A donor in a parabolic dot

The confinement has ω_x = 0.1, ω_y = 1 and ω_z = 2. In effective atomic units and without spin, H = ½p² + 0.005x² + ½y² + 2z² − 1/r. Enclose E, the lowest level with odd parity under x → −x, odd parity under y → −y and odd parity under z → −z, in the 3D continuum.

Bounds, including intermediate ones, are rounded outwards (lower ones down, upper ones up). Gaps and percentages come from the printed numbers.

Expanded, H = H₀ − 1/r with H₀ = ½p² + 0.005x² + ½y² + 2z². Its normal modes have Ω = 0.1 along x, with one quantum of 0.1 for the odd parity; Ω = 1 along y, with one quantum of 1 for the odd parity; Ω = 2 along z, with one quantum of 2 for the odd parity. So its spectrum in the sector starts at E₀ = 4.65.

Dropping the harmonic terms leaves the Coulomb level n = 4, so E ≥ −1/32. Giving 0.055p² to the attraction puts its level n = 4 at −0.03125/0.11. Then H₀ − 0.055p² starts at 4.65·√0.89 ≥ 4.3868. Together, E ≥ 4.1027. From above, the trial function r³ e^(−λr) with nℓ, abs(m) = 4f, 2 has ⟨H⟩ = 0.5λ² − 0.25λ + 18.7875/λ², and λ = 2.5 gives E ≤ 5.506.

To prove E ≥ ε, show that H − ε has no negative eigenvalue. For a share t of the kinetic energy, write H − ε = [t(p² + λ²)/2 − 1/r] + W. The bracket is diagonal in the Sturmians, which are Coulomb functions with the common exponent λ and ⟨1/r⟩ = 1. Its entries are tλn − 1, with n = radial nodes + ℓ + 1, so only the first few are negative. If W ≥ 0, then W ≥ WP(PWP)⁻¹PW for any projector P (Aronszajn), and with P on a few Sturmians that leaves a finite matrix. For one function φ, with w = ⟨s, Wφ⟩ on each Sturmian s, the determinant changes sign, so that one negative eigenvalue is lifted, if ⟨φ, Wφ⟩ + Σw²/(tλn − 1) < 0. Sturmians left out of a table have w = 0.

Take t = 0.072, λ = 3 and ε = 4.15. Then H₀ − 0.036p² starts at 4.65·√0.928 ≥ 4.4794. That is at least ε + tλ²/2 = 4.474, so W ≥ 0. For the single Sturmian φ with nℓ, abs(m) = 4f, 2,
  Wφ = [11.136/r − 8.65 + 0.005x² + ½y² + 2z²]φ.
The table has each operator's element between s and φ at λ = 1. By scaling, w is their sum with the weights −8.65/3 ≈ −2.8833, 0.005/3³ ≈ 1.8519e-4, 0.5/3³ ≈ 0.018519 and 2/3³ ≈ 0.074074, plus 11.136 for s = φ.
s (nℓ, abs(m)) | overlap | x² | y² | z² | w | tλn − 1 | w²/(tλn − 1)
4f, 2 | 4 | 30 | 30 | 30 | 2.386 | −0.136 | −41.86
5f, 2 | −√2 | −45√2/2 | −45√2/2 | −45√2/2 | 1.125 | 0.08 | 15.82
6f, 2 | 0 | 15 | 15 | 15 | 1.392 | 0.296 | 6.546
6h, 4 | 0 | 6√15 | −6√15 | 0 | −0.4260 | 0.296 | 0.6131
6h, 2 | 0 | −6√5 | −6√5 | 12√5 | 1.737 | 0.296 | 10.19
7f, 2 | 0 | −√30/2 | −√30/2 | −√30/2 | −0.2541 | 0.512 | 0.1261
7h, 4 | 0 | −3√5 | 3√5 | 0 | 0.1230 | 0.512 | 0.02955
7h, 2 | 0 | √15 | √15 | −2√15 | −0.5013 | 0.512 | 0.4908
The last column and ⟨φ, Wφ⟩ = 2.386 add up to −5.7 < 0. That lifts the bracket's only negative entry, so E ≥ 4.15.

Now P takes all Sturmians with n ≤ N. The upper bound is Rayleigh–Ritz's in the same shells, with its own λ, and both are checked in interval arithmetic.
N | functions | λ | t | lower | upper | gap/binding | seconds, given λ
4 | 1 | 2.8 | 0.077 | 4.16 | 5.6 | 4.2 | 0.01
5 | 2 | 2.3 | 0.093 | 4.18 | 5.4 | 3.6 | 0.01
6 | 5 | 2.9 | 0.066 | 4.212 | 4.74 | 1.5 | 0.01
8 | 14 | 2.9 | 0.062 | 4.235 | 4.50 | 0.78 | 0.01
10 | 30 | 4 | 0.037 | 4.267 | 4.41 | 0.42 | 0.01
13 | 70 | 3 | 0.053 | 4.286 | 4.352 | 0.19 | 0.03
17 | 168 | 4 | 0.0336 | 4.3023 | 4.320 | 0.052 | 0.2
23 | 440 | 4 | 0.0331 | 4.3070 | 4.3093 | 0.0068 | 2
The binding energy obeys 0.3407 ≤ E₀ − E ≤ 0.3430, and relative gaps use its lower end. The earlier lower bounds fall short of the best upper one by 1270% (free atom), 61% (shared kinetic energy) and 47% (one-function projection).

Keeping only the lowest angular momenta, at N = 17 and the same λ, with t searched afresh:
max ℓ | its weight in ψ at N = 23 (uncertified) | lower | upper
3 | 0.4235 | 4.16 | 5.23
5 | 0.3057 | 4.225 | 4.67
7 | 0.1560 | 4.256 | 4.48
9 | 0.0694 | 4.277 | 4.391
11 | 0.0285 | 4.291 | 4.351

The best Ritz function's moments (uncertified), with the first trial's in brackets, are ⟨1/r⟩ ≈ 0.393 (0.625), ⟨x²⟩ ≈ 7.03 (1.20), ⟨y²⟩ ≈ 1.46 (1.20) and ⟨z²⟩ ≈ 0.745 (1.20).

Other levels, bounded the same way:
sector | level | lower | upper | level − E ≥ | ≤
even in x, even in y, even in z | 1 | 0.35921 | 0.35932 | −3.95009 | −3.94768
even in x, even in y, odd in z | 1 | 2.77380 | 2.77383 | −1.53550 | −1.53317
odd in x, even in y, even in z | 1 | 1.21321 | 1.21373 | −3.09609 | −3.09327

Varying a factor on the confining frequencies:
factor | E₀ | binding at least | at most
0.3 | 1.395 | 0.20715 | 0.20747
0.7 | 3.255 | 0.2925 | 0.2949
1 | 4.65 | 0.3407 | 0.3430
1.4 | 6.51 | 0.3906 | 0.3989